Building the Kantorovich potential of three dipoles on 13 sites of a Lieb lattice

A finite lattice model has three dipoles, at most one per site. The sites are A (0,0), B (1,0), C (3,0), D (1,1), E (3,1), F (0,2), G (1,2), H (2,2), J (3,2), K (1,3), L (3,3), M (1,4), P (3,4):

  A B   C
    D   E
  F G H J
    K   L
    M   P

The dipolar pair energy 400/r³ is rounded to w = 400, 141, 50, 36, 18, 15, 13, 9, 6, 6, 5, 4, 3 at squared distances r² = 1, 2, 4, 5, 8, 9, 10, 13, 16, 17, 18, 20, 25. The mean occupations are ρ = A 0.2, B 0.1, C 0.35, D 0.1, E 0.35, F 0.25, G 0.1, H 0.25, J 0.35, K 0.1, L 0.4, M 0.1, P 0.35. A plan is a mixture of configurations (lists of occupied sites) with these means, and V is the least mean repulsion of any plan. No quantum state with these occupations has less.

The pair energies are
    B  C   D   E   F   G   H   J   K   L   M   P
A 400 15 141  13  50  36  18   9  13   5   6   3
B     50 400  36  36  50  36  18  15   9   6   4
C         36 400   9  18  36  50   9  15   4   6
D             50 141 400 141  36  50  18  15   9
E                 13  36 141 400  18  50   9  15
F                    400  50  15 141  13  36   9
G                        400  50 400  36  50  18
H                            400 141 141  36  36
J                                 36 400  18  50
K                                     50 400  36
L                                         36 400
M                                             50

Given any potential u on the sites, call a configuration's repulsion minus its sum of u its net energy. If c is the lowest of the 286 net energies, averaging gives V ≥ c + Σ u_i ρ_i. Start from the potential of ρ less the one unit of charge nearest the site (its own first), rounded: u = A 18, B 39, C 37, D 60, E 101, F 29, G 64, H 140, J 196, K 54, L 117, M 34, P 36. The lowest is BJM, with c = 42 − 39 − 196 − 34 = −227, so V ≥ −227 + 247.25 = 20.25.

If every lowest configuration has at most k dipoles in a set S, but ρ(S) > k, raising u on S by δ gains δ(ρ(S) − k), until a fuller configuration ties. Each step scans many sets for an S with a large gain. It lists the configurations that are lowest, then one that ties with them soonest and its present net energy.
1. S = CEHLP has ρ = 1.7 but gets none from BJM. BJP has 1 there, at 72 − 39 − 196 − 36 = −199, so δ = 28. Now u = (18, 39, 65, 60, 129, 29, 64, 168, 196, 54, 145, 34, 64), c = −227, V ≥ 67.85.
2. S = GHK has ρ = 0.45 but gets none from BJM, BJP, EFL. BJK has 1 there, at 69 − 39 − 196 − 54 = −220, so δ = 7. Now u = (18, 39, 65, 60, 129, 29, 71, 175, 196, 61, 145, 34, 64), c = −227, V ≥ 71.
3. S = AFGHJ has ρ = 1.15 but gets 1 from BJK, BJM, BJP, CJK, EFL. AJK has 2 there, at 58 − 18 − 196 − 61 = −217, so δ = 10. Now u = (28, 39, 65, 60, 129, 39, 81, 185, 206, 61, 145, 34, 64), c = −237, V ≥ 72.5.
4. S = ABCDGL has ρ = 1.25 but gets 1 from AJK, BJK, BJM, BJP, CJK, EFL. AEL has 2 there, at 68 − 28 − 129 − 145 = −234, so δ = 3. Now u = (31, 42, 68, 63, 129, 39, 84, 185, 206, 61, 148, 34, 64), c = −240, V ≥ 73.25.
5. S = ABCDFGKLMP has ρ = 2.05 but gets 2 from AEL, AJK, BJK, BJM, BJP, CGJ, CJK, EFL. CGL has 3 there, at 69 − 68 − 84 − 148 = −231, so δ = 9. Now u = (40, 51, 77, 72, 129, 48, 93, 185, 206, 70, 157, 43, 73), c = −258, V ≥ 73.7.
6. S = DH has ρ = 0.35 but gets none from AEL, AJK, BJK, BJM, BJP, CGJ, CGL, CJK, EFL. CHP has 1 there, at 78 − 77 − 185 − 73 = −257, so δ = 1. Now u = (40, 51, 77, 73, 129, 48, 93, 186, 206, 70, 157, 43, 73), c = −258, V ≥ 74.05.
7. S = D has ρ = 0.1 but gets none from AEL, AJK, BJK, BJM, BJP, CGJ, CGL, CHP, CJK, EFL. DJP has 1 there, at 95 − 73 − 206 − 73 = −257, so δ = 1. Now u = (40, 51, 77, 74, 129, 48, 93, 186, 206, 70, 157, 43, 73), c = −258, V ≥ 74.15.

The lowest configurations can now be mixed into ρ, and such a plan attains the bound:
probability | configuration | repulsion | sum of u
0.25 | CHP | 36 + 6 + 36 = 78 | 336
0.25 | EFL | 13 + 50 + 13 = 76 | 334
0.1 | AEL | 13 + 5 + 50 = 68 | 326
0.1 | AJK | 9 + 13 + 36 = 58 | 316
0.1 | BJM | 18 + 6 + 18 = 42 | 300
0.1 | DJP | 36 + 9 + 50 = 95 | 353
0.05 | CGJ | 18 + 50 + 50 = 118 | 376
0.05 | CGL | 18 + 15 + 36 = 69 | 327
Hence V = 0.25·78 + 0.25·76 + 0.1·68 + 0.1·58 + 0.1·42 + 0.1·95 + 0.05·118 + 0.05·69 = 74.15, which is 334.94 below the mean field, Σ_{i<j} w_ij ρ_i ρ_j ≈ 409.09. Relative to that 334.94, the gap was 16% initially, 0.94% after step 2, 0.27% after step 4 and 0.030% after step 6.

A state with this density exceeds V by its mean net energy above c. The next configurations are AJP (1 above), CFJ (1 above), EGL (1 above), AJM (2 above), CJM (4 above) and DJM (4 above), which ties with one other. So any state with this density, quantum or classical, whose repulsion is at most 74.25 has at least 90% of its probability on the eleven lowest ones.